Freezing one spin at a time: a lower bound for a C₁₆H₁₂ dianion with three hexagons in the Hubbard model

The neutral parent is C₁₆H₁₂, with the SMILES C=C1C=CC(=C)C2=C1C=CC1=CC=CC=C12. Its 16 carbons, numbered in that order, have one π orbital each, and the 18 bonds are 1–2–3–4–5–6, 7–8–…–16, 2–8, 5–7, 7–16 and 11–16. The Hamiltonian is H = −t Σ hᵢⱼ + U Σ nᵢ↑nᵢ↓, where hᵢⱼ = Σσ (c†ᵢσ cⱼσ + h.c.) hops along a bond. Here t = 1 and U = 2, so energies are in units of t.

We bound E₀, the lowest energy of this finite lattice model with 18 π electrons, from below using only 16×16 matrices.

Bounds are rounded outwards (lower ones down, upper ones up), unless marked “about”. Gaps and percentages come from the printed numbers.

The Hückel levels are ±2.485, ±2.037, ±1.628, ±1.450, ±1.223, ±0.927, ±0.680 and ±0.326, so 18 free electrons close a shell below a gap of 0.354. Minimizing the one-body part and the interaction separately gives about −16.86. From above, the best determinant found, which breaks spin symmetry with |n↑ − n↓| up to 0.51, gives −10.631 and a matrix-product state of bond dimension 200 gives E₀ ≤ −11.550, a correlation energy of 0.919.

Every multiplet has a state with nine electrons of each spin. Write H = H↑ + H↓, where H↑ has the up spins' one-body terms and half of the interaction. The down electrons don't move in H↑ (a Falicov–Kimball model), so its minimum is found by freezing them on nine atoms, raising those by 1, and filling the lowest nine levels. H↓ has the same minimum. There are 11,440 patterns, and all were bounded in interval arithmetic in 1.4 s. These are the lowest eight and the highest two. A bond is cut if just one of its ends holds a frozen electron.

frozen on | equivalent patterns | bonds cut | moving electrons there | energy ≥
{2, 4, 5, 7, 9, 11, 13, 15, 16} | 1 | 13 | 3.67 | −6.2629
{2, 5, 7, 8, 9, 11, 13, 15, 16} | 1 | 10 | 3.70 | −6.2505
{2, 3, 5, 8, 10, 11, 12, 14, 16} | 1 | 13 | 3.67 | −6.2505
{2, 4, 5, 7, 9, 11, 13, 14, 15} | 1 | 14 | 3.70 | −6.2454
{2, 4, 5, 7, 8, 9, 11, 13, 15} | 1 | 13 | 3.68 | −6.2442
{2, 4, 7, 9, 11, 13, 14, 15, 16} | 1 | 12 | 3.71 | −6.2431
{2, 5, 7, 8, 10, 11, 12, 14, 16} | 1 | 10 | 3.70 | −6.2405
{2, 4, 7, 8, 9, 11, 13, 15, 16} | 1 | 11 | 3.69 | −6.2395
{1, 3, 4, 5, 6, 7, 10, 12, 13} | 1 | 8 | 4.35 | −5.4791
{1, 2, 3, 4, 6, 8, 9, 10, 15} | 1 | 6 | 4.48 | −5.4702

With {2, 4, 5, 7, 9, 11, 13, 15, 16} frozen, the filled levels are −1.872, −1.512, −1.082, −0.941, −0.765, −0.353, −0.244, −0.173 and 0.681, and the next is 1.344. Before rounding, the filled levels add up to the table's first energy, so E₀ ≥ 2×(−6.2629) = −12.5258. That closes 82% of the distance from −16.86 to the upper bound and leaves 106% of the correlation energy.

Nothing yet makes the frozen and the moving electrons share one density, as the two spins do at Sᶻ = 0 in any multiplet. Adding Σ wᵢ(nᵢ↑ − nᵢ↓) to H↑ and subtracting it from H↓ leaves H unchanged, and keeps the halves mirror images. A moving electron now pays wᵢ and a frozen one −wᵢ. The table gives densities per spin and atom for the pattern above, each rounded on its own, and tuned values of w, with w₁ = 0.

atom | frozen | moving | trial state | w
1 | 0 | 0.86 | 0.63 | 0
2 | 1 | 0.38 | 0.56 | −0.15
3 | 0 | 0.73 | 0.55 | −0.14
4 | 1 | 0.44 | 0.55 | −0.14
5 | 1 | 0.50 | 0.56 | −0.15
6 | 0 | 0.92 | 0.66 | 0.02
7 | 1 | 0.44 | 0.59 | −0.13
8 | 0 | 0.69 | 0.56 | −0.14
9 | 1 | 0.31 | 0.54 | −0.12
10 | 0 | 0.72 | 0.57 | −0.11
11 | 1 | 0.38 | 0.52 | −0.16
12 | 0 | 0.71 | 0.56 | −0.12
13 | 1 | 0.34 | 0.54 | −0.13
14 | 0 | 0.69 | 0.53 | −0.13
15 | 1 | 0.37 | 0.56 | −0.12
16 | 1 | 0.51 | 0.52 | −0.16

lowest patterns now | bonds cut | filled levels' sum ≥ | Σw over the pattern | energy ≥
{3, 5, 6, 8, 9, 10, 12, 14, 16} | 14 | −7.0429 | −1.05 | −5.9929
{3, 5, 6, 8, 10, 12, 14, 15, 16} | 14 | −7.0421 | −1.05 | −5.9921
{3, 5, 6, 8, 10, 12, 13, 14, 16} | 14 | −7.0497 | −1.06 | −5.9897
{2, 4, 7, 9, 10, 11, 12, 13, 15} | 13 | −7.1695 | −1.18 | −5.9895
{2, 6, 7, 9, 10, 11, 12, 13, 15} | 12 | −7.0083 | −1.02 | −5.9883
{1, 3, 5, 6, 8, 10, 11, 13, 16} | 14 | −6.9579 | −0.97 | −5.9879

So E₀ ≥ 2×(−5.9929) = −11.9858, and the gap shrinks by 55%, to 47% of the correlation energy. For other U and electron numbers N the same steps give:

U | N | a lowest pattern at w = 0 | bonds cut | E₀ ≥ | with tuned w | E₀ ≤ (determinant)
−4 | 18 | {1, 3, 5, 6, 8, 10, 12, 14, 16} | 17 | −47.187 | −47.027 | −43.905
0.5 | 18 | {2, 5, 7, 9, 11, 13, 14, 15, 16} | 11 | −18.585 | −18.373 | −18.269
4 | 18 | {2, 4, 5, 7, 9, 11, 13, 15, 16} | 13 | −5.867 | −5.196 | −1.876
8 | 18 | {2, 5, 7, 8, 9, 11, 13, 15, 16} | 10 | 4.849 | 5.549 | 9.548
16 | 18 | {2, 5, 7, 8, 9, 11, 13, 15, 16} | 10 | 22.726 | 23.335 | 27.045
2 | 16 | {2, 4, 6, 7, 9, 11, 13, 15} | 18 | −15.368 | −15.368 | −13.629
2 | 20 | {2, 5, 8, 9, 11, 12, 13, 14, 15, 16} | 9 | −8.871 | −8.121 | −6.836